Is the ground state in a magnetic field rotationally symmetric?

A particle in the plane has H = −∇² − BL + B²r²/4 + v, with L its angular momentum, B = 1 and v = 4r² + 2/r. Let E(m) be its lowest energy with L = m. Without a field the ground state has m = 0. Prove or refute that it still has.

Bounds are rounded outwards (lower ones down, upper ones up). Differences and percentages come from the rounded numbers as printed.

For ψ = rᵐe^(imθ)f(r) with m ≥ 0, f is a radial function in 2m + 2 dimensions with V = v + B²r²/4 − mB, and E(−m) = E(m) + 2mB.

For m = 0, V = 17r²/4 + 2/r. The state ψ = e^(−a²r²/2) has ⟨rⁿ⁺²⟩/⟨rⁿ⟩ = (n + 2)/(2a²) and ⟨r⟩ = √π/(2a), and kinetic energy a². So ⟨H⟩ = a² + 17/(4a²) + 2√π·a, which has a minimum near a = 1.13, and a = 6/5 gives E(0) ≤ 36/25 + 425/144 + 12√π/5 < 8.65.

For m = 1, V = 17r²/4 − 1 + 2/r. For real W(r), integrating ‖f′ + Wf‖² by parts gives H = A†A + U, with A = d/dr + W and U = V + div W − W², where div W = W′ + 3W/r (it is enough to treat f that vanish near r = 0). As A†A ≥ 0, E(1) ≥ inf U, and a number lies under U if the difference can be written with no negative term. With W = ar, U = (17/4 − a²)r² + 4a − 1 + 2/r, and inf U is largest near a = 1.84. For W = 5r/3,
  div W = 20/3 and W² = 25r²/9
  U = 53r²/36 + 17/3 + 2/r
  r(U − 9) = 53r³/36 − 10r/3 + 2 = (r − 1)²(53r/36 + 599/720) + (169/80)(r − 29/39)² ≥ 0
so E(1) ≥ 9.

With the same W, each further unit of m adds 2W/r − B = 7/3 to U. So the bound holds for every m ≥ 1, and the claim is true here.

Uncertified, the levels for m = 0 to 2 are 8.195, 9.670 and 12.235. The proved E(1) − E(0) ≥ 9 − 8.65 = 0.35 is 24% of the numerical difference.